Glauber dynamics of the Ising antiferromagnet on the honeycomb lattice with a site on every edge

Every site of the honeycomb lattice with a site on every edge (each corner site has 3 neighbours; each edge site has 2 neighbours) has a spin + or −. A configuration's weight has a factor 2/5 per bond with equal spins. At rate 1 each site is redrawn given the rest. Bound the generator's least nonzero decay rate Δ, for all large periodic systems whose sides are multiples of 6 cells.

All bounds and ranges are rounded outwards (lower limits down, upper ones up). The percentage width comes from the printed bounds.

Dobrushin's bound. A one-site difference between two coupled copies heals at rate 1. It spreads to a neighbour no faster than its influence, the total variation by which it changes that neighbour's law. So Δ ≥ 1 − Σ influence. Throughout, outside neighbours are treated as independent, even if shared or adjacent, which only adds cases. A site's law, as one neighbour (the partner) changes, with one row for each value of its odds:
other neighbours | odds +:− without the partner | P(+) if the partner is +, − | influence
corner site:
++ | 4:25 | 8/133, 2/7 | 30/133
+− | 1:1 | 2/7, 5/7 | 3/7
−− | 25:4 | 5/7, 125/133 | 30/133
edge site:
+ | 2:5 | 4/29, 1/2 | 21/58
− | 5:2 | 1/2, 25/29 | 21/58
Here weighting corner and edge sites 9:8 multiplies each term by the neighbour's weight over the site's, and 1 − max((8/3)·21/58, (9/4)·3/7) gives Δ ≥ 1/29.

Pairs. Minus the generator is a sum H of projectors hₓ = 1 − (conditional average over site x), which commute unless adjacent, so H² ≥ H + Σ{h,h′} over bonds. Also {h,h′} ≥ −c(th + h′/t) for any t > 0, with c the two sites' maximal correlation given the rest. The largest distinct values:
their odds without each other | joint weights | c²
4:25, 2:5 | [[8,50], [125,125]] | 5250²/(58·250·133·175) = 45/551
1:1, 2:5 | [[4,25], [10,10]] | 210²/(29·20·14·35) = 9/58
So c ≤ 0.394. Then weighting corner and edge sites 38:31 multiplies each term by the neighbour's weight over the site's, and 1 − max((93/38)·0.394, (76/31)·0.394) gives Δ ≥ 0.0340.

The coefficient of h may depend on the other sites, which h leaves alone. An exact check shows {h,h′} + ah + a′h′ ≥ 0 with these a, listed by the site's odds without its partner, for partner +, −:
corner site: 4:25 → 0.292, 0.166; 1:1 → 0.355, 0.355; 25:4 → 0.166, 0.292
edge site: 2:5 → 0.438, 0.438; 5:2 → 0.438, 0.438
Over its bonds, a site's a add up to 3·0.292 = 0.876 amid +++ (corner); 0.166 + 2·0.355 = 0.876 amid ++− (corner); 2·0.355 + 0.166 = 0.876 amid +−− (corner); 3·0.292 = 0.876 amid −−− (corner); 2·0.438 = 0.876 amid ++ (edge); 0.438 + 0.438 = 0.876 amid +− (edge); 2·0.438 = 0.876 amid −− (edge). The largest possible sum is 0.876, so Δ ≥ 0.124.

Clusters. A semidefinite program shares the products in H² among the bonds and the connected sets of k sites, so that each set's Σb{h,h′} + Σah is ≥ 0 for every boundary. Then Δ ≥ 1 − Σa, summed over the sets that contain a site.
k | shapes | boundary cases | Δ ≥ (each a constant) | Δ ≥ (each a depends on the neighbours) | unknowns in the latter | seconds
2 | 1 | 6 | 0.0350 | 0.125 | 10 | 0.01
3 | 2 | 18 | 0.122 | 0.157 | 33 | 0.04
4 | 2 | 22 | 0.164 | 0.164 | 48 | 0.1
5 | 3 | 37 | 0.166 | 0.166 | 80 | 1
Without the positive products of non-neighbours, k = 5 gives 0.140.

Upper bound. Δ ≤ ⟨H²⟩/⟨H⟩ for any test function. Take Σεₓuₓ, with u = 1, −1 on +, − and ε alternating in sign, of size 4:3 on corner and edge sites. With dₓ = hₓuₓ, the ratio is 1 + 2Σ_bonds Re(ε*ε′)⟨dd′⟩/Σ_sites |ε|²⟨d²⟩. Each average lies between its extremes over all boundary conditions of a surrounding patch:
patch | ⟨d²⟩ corner | ⟨d²⟩ edge | ⟨dd′⟩ | Δ ≤
5 sites (0.01 s) | 0.509 to 0.623 | 0.627 to 0.759 | 0.184 to 0.226 | 0.345
10 sites (0.02 s) | 0.558 to 0.604 | 0.669 to 0.711 | 0.201 to 0.22 | 0.249
14 sites (0.03 s) | 0.575 to 0.592 | 0.678 to 0.701 | 0.207 to 0.216 | 0.213
20 sites (0.5 s) | 0.58 to 0.59 | 0.685 to 0.694 | 0.21 to 0.215 | 0.197
Per cell, the last is 1 + (−144·0.21)/(32·0.59 + 27·0.694). So 0.166 ≤ Δ ≤ 0.197, a width of 16% of the upper bound.